Ground-space overlaps and the gap of a 5-state chain with a matrix-product ground state

On an infinite chain with the states |0⟩, |1⟩, |2⟩, |3⟩, |4⟩, Ω has amplitudes ⋯A(s₁)A(s₂)⋯, where
A(0) = [[0,0,1], [1,0,0], [0,−2,0]]
A(1) = [[0,1,0], [0,0,2], [1,0,0]]
A(2) = [[0,0,1], [−1,0,0], [0,1,0]]
A(3) = [[0,1,0], [0,0,1], [−1,0,0]]
A(4) = [[2,0,0], [0,−1,0], [0,0,−1]]
In H = Σhᵢ, each h projects 2 adjacent sites on the kernel of their density matrix in Ω. Bound the bulk gap Δ.

All bounds are rounded outwards (lower ones down, upper ones up). Percentages come from the printed bounds.

The entries of A(s₁)A(s₂) give the 2-site states that occur in Ω:
(1,1): |01⟩ − |03⟩ + |10⟩ − |12⟩ + |21⟩ − |23⟩ + |30⟩ − |32⟩ + 4|44⟩
(1,2): −2|00⟩ + |02⟩ − |14⟩ − 2|20⟩ + |22⟩ − |34⟩ + 2|41⟩ + 2|43⟩
(1,3): −|04⟩ + 2|11⟩ + |13⟩ − |24⟩ + 2|31⟩ + |33⟩ + 2|40⟩ + 2|42⟩
(2,1): 2|04⟩ + 2|11⟩ − 2|13⟩ − 2|24⟩ + |31⟩ − |33⟩ − |40⟩ + |42⟩
(2,2): |01⟩ + |03⟩ − 4|10⟩ + 2|12⟩ − |21⟩ − |23⟩ − 2|30⟩ + |32⟩ + |44⟩
(2,3): |00⟩ + |02⟩ − 2|14⟩ − |20⟩ − |22⟩ − |34⟩ − 2|41⟩ − |43⟩
(3,1): −2|00⟩ + 2|02⟩ + 2|14⟩ + |20⟩ − |22⟩ − 2|34⟩ − |41⟩ + |43⟩
(3,2): 2|04⟩ + |11⟩ + |13⟩ − |24⟩ − |31⟩ − |33⟩ + 2|40⟩ − |42⟩
(3,3): −4|01⟩ − 2|03⟩ + |10⟩ + |12⟩ + 2|21⟩ + |23⟩ − |30⟩ − |32⟩ + |44⟩
They span 9 of 25 dimensions. Products of length 2 span all 3×3 matrices and 3 sites have exactly 9 zero-energy states. So on any longer stretch those differ only by their end indices, and Ω is the infinite chain's only one.

Lower bounds. Let εₘ be the least nonzero level of m consecutive terms with open ends. Terms more than 1 apart commute, so their products are ≥ 0, and ‖h‖ ≤ 1. Squaring the block and adding its translates, as Knabe did, then gives Δ ≥ (mεₘ − 1)/(m − 1), which no length below makes positive. A semidefinite program also finds a γ for which H² − γH splits into positive m-term pieces and positive distant products, so Δ ≥ γ.
m | largest matrix | εₘ ≥ | unknowns in the program | γ | seconds
2 | 42 | 0.1191 | 51 | fails (≈ −0.50) | 0.05
3 | 209 | 0.1382 | 2301 | 0.0735 | 6

The transfer map E(X) = ΣA(s)XA(s)ᵀ is [[4,2,2], [2,1,5], [2,5,1]] on X₁₁,X₂₂,X₃₃ and [[−2,3,0], [−3,1,1], [0,−1,−2]] on X₁₂,X₂₃,X₃₁ (likewise transposed). From (x + 4)(x + 2)²(x − 2)(x − 8)(x² + x + 8)² = 0 its top eigenvalue is λ = 8, with left eigenvector L = diag(1, 1, 1) and right R = diag(1, 1, 1). The next in modulus is −4, so the correlation length is 1.44.

Inner products of n-site ground states are entries of Eⁿ, here block by block:
E²: [[24,20,20], [20,30,14], [20,14,30]]; [[−5,−3,3], [3,−9,−1], [3,1,3]]
E³: [[176,168,168], [168,140,204], [168,204,140]]; [[19,−21,−9], [21,1,−7], [−9,7,−5]]
They fix δ = ‖G_XY G_YZ − G_XYZ‖, where G projects on the zero-energy states of adjacent stretches X, Y, Z. Following Fannes, Nachtergaele and Werner, cover the chain by blocks XY of m terms, s = |X| = |Z| sites apart. Each is at least εₘ(1 − G), and those projectors add up to an operator with gap at least 1 − 2δ. Averaging over the s placements gives Δ ≥ (s/m)εₘ(1 − 2δ):
2+1+2 sites: δ ≤ 0.692, no bound
2+2+2 sites: δ ≤ 0.256, Δ ≥ (2/3)·0.1382·0.488 ≥ 0.0449
Nachtergaele's martingale method instead sorts an excitation by the leftmost site Z at which it leaves the ground space. If YZ has n sites and m terms, X is infinite and δ√n < 1, then Δ ≥ εₘ(1 − δ√n)²/m:
∞+2+1 sites: δ ≤ 0.257, δ√3 ≤ 0.446, Δ ≥ 0.1191·0.554²/2 ≥ 0.0182
∞+3+1 sites: δ ≤ 0.13, δ√4 ≤ 0.26, Δ ≥ 0.1382·0.74²/3 ≥ 0.0252

One site has density matrix [[6,0,−2,0,0], [0,6,0,2,0], [−2,0,3,0,0], [0,2,0,3,0], [0,0,0,0,6]]/24. A single mode Σₓe^(ikx)(Oₓ − ⟨O⟩)Ω is orthogonal to Ω, so Δ is at most its energy f/S, where f and S are the Fourier sums over all x of ⟨O₀†HOₓ⟩ and of the connected Cₓ = ⟨O₀†Oₓ⟩. The 9 best distinct bounds from the |s⟩⟨t|, with k the best multiple of π/2 or π/3 for each O:
O | ⟨O⟩ | C₀, C₁, C₂ | f | k | S | Δ ≤
|0⟩⟨0| | 1/4 | 3/16, −1/64, 7/512 | 0.2144 + 0.02455 cos k | π | 43/160 | 0.707
|0⟩⟨1| | 0 | 1/4, −7/192, 1/1536 | 0.259 − 0.0578 cos k | 2π/3 | 853/2912 | 0.983
|0⟩⟨2| | −1/12 | 17/144, −7/576, 13/4608 | 0.123 + 0.000743 cos k | π | 5/32 | 0.783
|0⟩⟨3| | 0 | 1/8, −1/192, −11/1536 | 0.1229 − 0.0006352 cos k | π/2 | 0.1425 | 0.863
|0⟩⟨4| | 0 | 1/4, 0, −1/128 | 0.2645 − 0.01222 cos k | π/2 | 0.2678 | 0.988
|2⟩⟨1| | 0 | 1/4, −1/192, −11/1536 | 0.3453 − 0.007969 cos k | π/2 | 0.2675 | 1.30
|4⟩⟨0| | 0 | 1/4, 0, −1/128 | 0.207 − (43/4032) cos k | π/2 | 0.268 | 0.773
|4⟩⟨2| | 0 | 1/8, −1/64, 1/512 | 0.0989 − 0.000858 cos k | π | 755/4608 | 0.609
|4⟩⟨4| | 1/4 | 3/16, 1/32, 1/128 | 0.1797 + 0.01601 cos k | 0 | 13/48 | 0.723
Optimizing a plane wave of one tensor that replaces the A's on 1, 2, 3 sites (36, 180, 900 parameters, 5 s) gives Δ ≤ 0.142, 0.125, 0.123 at k = π.

So 0.0735 ≤ Δ ≤ 0.123, a width of 40% of the upper bound. Overlapping blocks reach 37% of the upper bound, and the martingale method 20%.